SU(2) electrons at fillings 1/5, 4/5 and 3/2 of the n = 2 Landau level, between two metal gates

Electrons with two degenerate flavours on the infinite plane are confined to the n = 2 Landau level, with ν particles per flux quantum. Lengths are in magnetic lengths ℓ, and energies in e²/ℓ. Metal planes lie at distance 1.5 on both sides. The pair potential is v(r) = Σⱼ (−1)ʲ/√(r² + 9j²), summed over all integers j, with transform v̂(k) = 2π tanh(1.5k)/k. The level's form factor is F = 1 − x + (1/8)x², with x = k². We bound ε, the least interaction energy per particle less the uniform mean field, over all flavour states, in this projected model.

Bounds are rounded outwards: lower ones and their terms down, and upper ones (the trial states' energies) up. Gaps and percentages come from the printed numbers.

The guiding centres Rⱼ have a structure factor s = ⟨|Σⱼ exp(ik·Rⱼ)|²⟩/N ≥ 0, averaged over angles and without the mean density's peak. Write x = k² and [f] = ∫s f exp(−x/2) dx. A particle has on average aₘ = 2ν − 2(−1)ᵐ + [Lₘ] ≥ 0 partners of relative angular momentum m, with Laguerre's Lₘ(x). Swapping a pair's flavours gives −(−1)ᵐ, so the SU(2) generators' structure factor, also nonnegative, has moments [Lₘ]′ = 3 − (3/2)aₘ for even m and −3 + (1/2)aₘ for odd m. Pairs of holes can't be negative in number either, so aₘ ≥ 12 − 12/ν for odd m and 4 − 4/ν for even m. With U = (1 − x + (1/8)x²)² v̂/(4π), ε = ε₀ + [U]/2, where ε₀ = −½∫U exp(−x/2) dx = −0.24639, rounded down. Since s ≥ 0, any W ≤ U has [W] ≤ [U], and any Y ≥ 0 has [Y] ≥ 0. A certificate is a W whose moment the constraints bound from below. Interval arithmetic proves each inequality for all x > 0.

ν = 1/5.
W = 0.0844L₀ − 0.00005L₁ + 0.04545L₂ + 0.01925L₃ + 0.06585L₄ + 0.01295L₅ = 0.22785 − 0.47675x + 0.6278x²/2 − 0.41215x³/6 + 0.1306x⁴/24 − 0.01295x⁵/120 ≤ U
Y = 0.0002L₀ − 0.0001L₁ + 0.0001L₂ − 0.0001L₃ + 0.0001L₄ − 0.0001L₅ = 0.0001 + 0.0003x − 0.0006x²/2 + 0.0007x³/6 − 0.0004x⁴/24 + 0.0001x⁵/120 ≥ 0

x | 0.5 | 1.2 | 2.5 | 5.3 | 7 | 9.5 | 13.4
U | 0.1568 | 0.0002 | 0.1605 | 0.1348 | 0.0030 | 1.255 | 13.78
W | 0.0597 | 0.0001 | 0.1266 | 0.1344 | −0.0379 | 1.106 | 13.75
Y | 0.0002 | 0.0002 | 0.0002 | 0.0010 | 0.0015 | 0.0046 | 0.0536

So [W] − [Y]′ = 0.325 − 0.4557ν + 0.0847a₀ + 0.0456a₂ + 0.0193a₃ + 0.066a₄ + 0.013a₅, and ε ≥ −0.24639 + 0.11693 = −0.12946.

ν = 4/5.
W = 0.0478L₀ + 0.0313L₂ + 0.0468L₄ + 0.0032L₅ = 0.1291 − 0.2658x + 0.3441x²/2 − 0.2192x³/6 + 0.0628x⁴/24 − 0.0032x⁵/120 ≤ U

x | 0.5 | 1.2 | 2.5 | 4 | 7.1 | 9.5 | 15 | 26.7
U | 0.1568 | 0.0002 | 0.1605 | 0.2488 | 0.0076 | 1.255 | 25.76 | 389
W | 0.0348 | 0.0001 | 0.0687 | 0.1231 | 0.0075 | 1.058 | 23.77 | 388

So [W] = 0.2454 − 0.2582ν + 0.0478a₀ + 0.0313a₂ + 0.0468a₄ + 0.0032a₅, and ε ≥ −0.24639 + 0.01942 = −0.22697.

ν = 3/2.
W = 0.053L₀ + 0.034L₂ + 0.052L₄ + 0.006L₅ = 0.145 − 0.306x + 0.406x²/2 − 0.268x³/6 + 0.082x⁴/24 − 0.006x⁵/120 ≤ U

x | 0.5 | 1.2 | 2.4 | 4 | 7.7 | 9.6 | 17.4
U | 0.1568 | 0.0002 | 0.1464 | 0.2488 | 0.0911 | 1.376 | 55.12
W | 0.0374 | −0.0001 | 0.0718 | 0.1338 | 0.0901 | 1.340 | 54.41

So [W] ≥ 0.04033 + 0.053(a₀ − 4/3) + 0.034(a₂ − 4/3) + 0.052(a₄ − 4/3) + 0.006(a₅ − 4), and ε ≥ −0.24639 + 0.02016 = −0.22623.

Upper bounds come from Hartree–Fock states with full flavours and one partly filled. Uniform occupation f of a flavour gives its particles fε₀. Two crystals that converged poorly are left out.

State | ν = 1/5 | ν = 4/5 | ν = 3/2
uniform occupation | −0.0492 | −0.1971 | −0.2053
stripes | −0.0935 (period 5.9) | −0.2081 (period 5.9) | −0.2175 (period 6.2)
triangular Wigner crystal | −0.1012 | −0.2101 (of holes) | −0.2112
triangular crystal of 2-particle bubbles | −0.0958 | −0.2087 (of holes) | −0.2141
triangular crystal of 3-particle bubbles | – | – | −0.2167
triangular crystal of 4-particle bubbles | – | – | −0.2162

Optimized lower bounds follow, first from the pair constraints up to a given m, and last with one group of them left out.

Constraints | ν = 1/5 | ν = 4/5 | ν = 3/2 | Time
s ≥ 0 alone | −0.2464 | −0.2464 | −0.2464 | –
m ≤ 1 | −0.2464 | −0.2464 | −0.2464 | 0.1 s
m ≤ 3 | −0.2464 | −0.2464 | −0.2464 | 0.2 s
m ≤ 5 | −0.1281 | −0.2270 | −0.2260 | 0.1 s
m ≤ 7 | −0.1203 | −0.2255 | −0.2260 | 0.1 s
m ≤ 11 | −0.1201 | −0.2255 | −0.2259 | 0.3 s
m ≤ 15 | −0.1200 | −0.2255 | −0.2259 | 0.4 s
m ≤ 19 | −0.1198 | −0.2254 | −0.2259 | 0.5 s
m ≤ 19 without aₘ ≥ 0 | −0.2464 | −0.2464 | −0.2259 | –
m ≤ 19 without the flavour channel | −0.1198 | −0.2255 | −0.2259 | –
m ≤ 19 without hole pairs | – | – | −0.2464 | –

With gaps relative to the best trial energy:
At ν = 1/5, −0.1198 ≤ ε ≤ −0.1012 (18%); at maximal polarization, the pair constraints of the one partly filled flavour give no better bound.
At ν = 4/5, −0.2254 ≤ ε ≤ −0.2101 (7.3%); at maximal polarization, the pair constraints of the one partly filled flavour give ε ≥ −0.2148.
At ν = 3/2, −0.2259 ≤ ε ≤ −0.2175 (3.9%); at maximal polarization, the pair constraints of the one partly filled flavour give ε ≥ −0.2257.

The first amplitudes at the relaxations' optima are uncertified, and 0 means under 0.0005.

m | 0 | 1 | 2 | 3 | 4 | 5 | 6 | 7
pseudopotential Vₘ | 0.209 | 0.0866 | 0.119 | 0.0776 | 0.115 | 0.0504 | 0.0296 | 0.0188
ν = 1/5: aₘ with pair constraints | 0 | 0.07 | 0 | 0 | 0 | 0 | 0 | 0
in the best trial state | 0 | 0.01 | 0 | 0.17 | 0 | 0.70 | 0 | 1.39
ν = 4/5: aₘ with pair constraints | 0 | 3.22 | 0 | 2.93 | 0 | 0.79 | 4.23 | 0
in the best trial state | 0 | 3.00 | 0 | 3.04 | 0 | 3.18 | 0 | 3.35
ν = 3/2: aₘ with pair constraints | 1.33 | 4.73 | 1.33 | 4.17 | 1.33 | 4.00 | 1.96 | 5.14